Which solvable potential comes closest to a Gaussian shell?

In the continuum in three dimensions, H = −∇² + V(r) (ħ = 1, mass ½), with V(r) = −40e^(−(r − 5)²). With n radial nodes, bound the levels (n = 0, ℓ = 1), (n = 1, ℓ = 0), (n = 0, ℓ = 2) and (n = 1, ℓ = 1) by pointwise comparison with solvable potentials. Errors, in brackets, are relative to the binding energy.

Bounds are rounded outwards (lower ones down, upper ones up). Errors and the gap come from the printed numbers.

Let U be V plus the centrifugal term. If U − W ≥ c everywhere, min–max puts each level above c plus W's level, and U − W ≤ c puts it below. Each c is proved in interval arithmetic, for rounded parameters. Only some of the forms tried are listed. On each side the last is the best, leaving aside any that barely improves on a simpler one. Errors are measured from the middle of the node count's interval.

For n = 0, ℓ = 1, U = −40e^(−(r − 5)²) + 2/r², and a validated node count gives −33.972 < E < −33.971.
- The Coulomb form, W = s(s − 1)/r² − b/r, has the level −b²/(2n + 2s)². With s = 2 and b = 1.58: W = 2/r² − 1.58/r and U − W ≥ −39.69, tightest at r ≈ 5.0. Adding −(1.58/4)² ≈ −0.16 gives E ≥ −39.9 (17%).
- The Morse form, W = α²b²(e^(−2α(r − s)) − 2e^(−α(r − s))), has the level −α²(b − n − ½)² if b > n + ½, on the whole line, which only lowers it. With α = 0.17, s = 4.92 and b = 36.3: W = 38.081241[e^(−0.34(r − 4.92)) − 2e^(−0.17(r − 4.92))] and U − W ≥ −1.85, tightest at r ≈ 0.51 and 5.0. Adding −(0.17·35.8)² ≈ −37.04 gives E ≥ −38.9 (15%).
- From below, the search found no gain from moving s away from 2 in the Coulomb form.
- Kratzer, with s = 68.1 and b = 1949: W = 4569.51/r² − 1949/r and U − W ≤ 187.53, tightest at r ≈ 3.9 and 6.5. Adding −(1949/136.2)² ≈ −204.77 gives E ≤ −17.2 (49%).
- The pseudoharmonic form, W = s(s − 1)/r² + b²r², has the level b(4n + 2s + 1). With s = 68.1 and b = 2.74: W = 4569.51/r² + 7.5076r² and U − W ≤ −408.71, tightest at r ≈ 4.5. Adding 2.74·137.2 ≈ 375.93 gives E ≤ −32.7 (3.7%).
- The trigonometric Rosen–Morse form, W = s(s − 1)α²/sin²(αr) − bα cot(αr), has the level −b²/(2n + 2s)² + α²(n + s)² inside a wall at π/α. With α = 0.31, s = 63.2 and b = 50.7: W = 377.772944/sin²(0.31r) − 15.717 cot(0.31r) and U − W ≤ −417.372, tightest at r ≈ 4.7 and 5.3. Adding 19.592² − (50.7/126.4)² ≈ 383.686 gives E ≤ −33.68 (0.86%).
The gap is 15%. This is how far the two best curves lie from U:
r | 4.4 | 4.7 | 5 | 5.3 | 5.6
probability inside r | 2% | 16% | 50% | 84% | 98%
Morse, below | 11.80 | 3.41 | 0.004 | 3.30 | 11.63
trigonometric Rosen–Morse, above | 1.53 | 0.01 | 0.16 | 0.0001 | 1.37

For n = 1, ℓ = 0, U = −40e^(−(r − 5)²), and a validated node count gives −22.971 < E < −22.970.
- Morse, with α = 0.15, s = 4.63 and b = 42: W = 39.69[e^(−0.3(r − 4.63)) − 2e^(−0.15(r − 4.63))] and U − W ≥ −0.43, tightest at r ≈ 0, 5.0 and ∞. Adding −(0.15·40.5)² ≈ −36.91 gives E ≥ −37.4 (63%).
- Kratzer, with s = 64 and b = 1729: W = 4032/r² − 1729/r and U − W ≤ 166.42, tightest at r ≈ 3.9 and 6.5. Adding −(1729/130)² ≈ −176.89 gives E ≤ −10.4 (55%).
- Pseudoharmonic, with s = 64 and b = 2.58: W = 4032/r² + 6.6564r² and U − W ≤ −364.81, tightest at r ≈ 5.7. Adding 2.58·133 ≈ 343.14 gives E ≤ −21.6 (6.0%).
- Trigonometric Rosen–Morse, with α = 0.29, s = 62.8 and b = 280: W = 326.395464/sin²(0.29r) − 81.2 cot(0.29r) and U − W ≤ −359.551, tightest at r ≈ 4.5 and 5.6. Adding 18.502² − (280/127.6)² ≈ 337.509 gives E ≤ −22.04 (4.1%).

For n = 0, ℓ = 2, U = −40e^(−(r − 5)²) + 6/r², and a validated node count gives −33.810 < E < −33.809.
- Coulomb, with s = 3 and b = 3.55: W = 6/r² − 3.55/r and U − W ≥ −39.3, tightest at r ≈ 5.0. Adding −(3.55/6)² ≈ −0.35 gives E ≥ −39.7 (17%).
- Morse, with α = 0.18, s = 4.94 and b = 34.9: W = 39.463524[e^(−0.36(r − 4.94)) − 2e^(−0.18(r − 4.94))] and U − W ≥ −0.31, tightest at r ≈ 0.70, 5.0 and ∞. Adding −(0.18·34.4)² ≈ −38.34 gives E ≥ −38.7 (14%).
- Kratzer, with s = 72 and b = 2169: W = 5112/r² − 2169/r and U − W ≤ 208.67, tightest at r ≈ 3.9 and 6.5. Adding −(2169/144)² ≈ −226.88 gives E ≤ −18.2 (46%).
- Pseudoharmonic, with s = 72 and b = 2.88: W = 5112/r² + 8.2944r² and U − W ≤ −450.812, tightest at r ≈ 4.6 and 5.5. Adding 2.88·145 ≈ 417.600 gives E ≤ −33.21 (1.8%).
- Trigonometric Rosen–Morse, with α = 0.31, s = 63.3 and b = 50.1: W = 378.978999/sin²(0.31r) − 15.531 cot(0.31r) and U − W ≤ −418.428, tightest at r ≈ 4.7 and 5.3. Adding 19.623² − (50.1/126.6)² ≈ 384.906 gives E ≤ −33.52 (0.86%).

For n = 1, ℓ = 1, U = −40e^(−(r − 5)²) + 2/r², and a validated node count gives −22.888 < E < −22.887.
- Morse, with α = 0.17, s = 4.85 and b = 37.1: W = 39.778249[e^(−0.34(r − 4.85)) − 2e^(−0.17(r − 4.85))] and U − W ≥ −0.17, tightest at r ≈ 0.51, 5.0 and ∞. Adding −(0.17·35.6)² ≈ −36.63 gives E ≥ −36.8 (61%).
- Kratzer, with s = 68.1 and b = 1949: W = 4569.51/r² − 1949/r and U − W ≤ 187.53, tightest at r ≈ 3.9 and 6.5. Adding −(1949/138.2)² ≈ −198.89 gives E ≤ −11.3 (51%).
- Pseudoharmonic, with s = 68 and b = 2.73: W = 4556/r² + 7.4529r² and U − W ≤ −406.78, tightest at r ≈ 5.7. Adding 2.73·141 ≈ 384.93 gives E ≤ −21.8 (4.8%).
- Trigonometric Rosen–Morse, with α = 0.29, s = 62.7 and b = 279: W = 325.348419/sin²(0.29r) − 80.91 cot(0.29r) and U − W ≤ −358.422, tightest at r ≈ 4.5 and 5.6. Adding 18.473² − (279/127.4)² ≈ 336.456 gives E ≤ −21.96 (4.1%).

By these comparisons, the step from (n = 0, ℓ = 2) up to (n = 1, ℓ = 0) is between −4 and 17, which leaves their order open.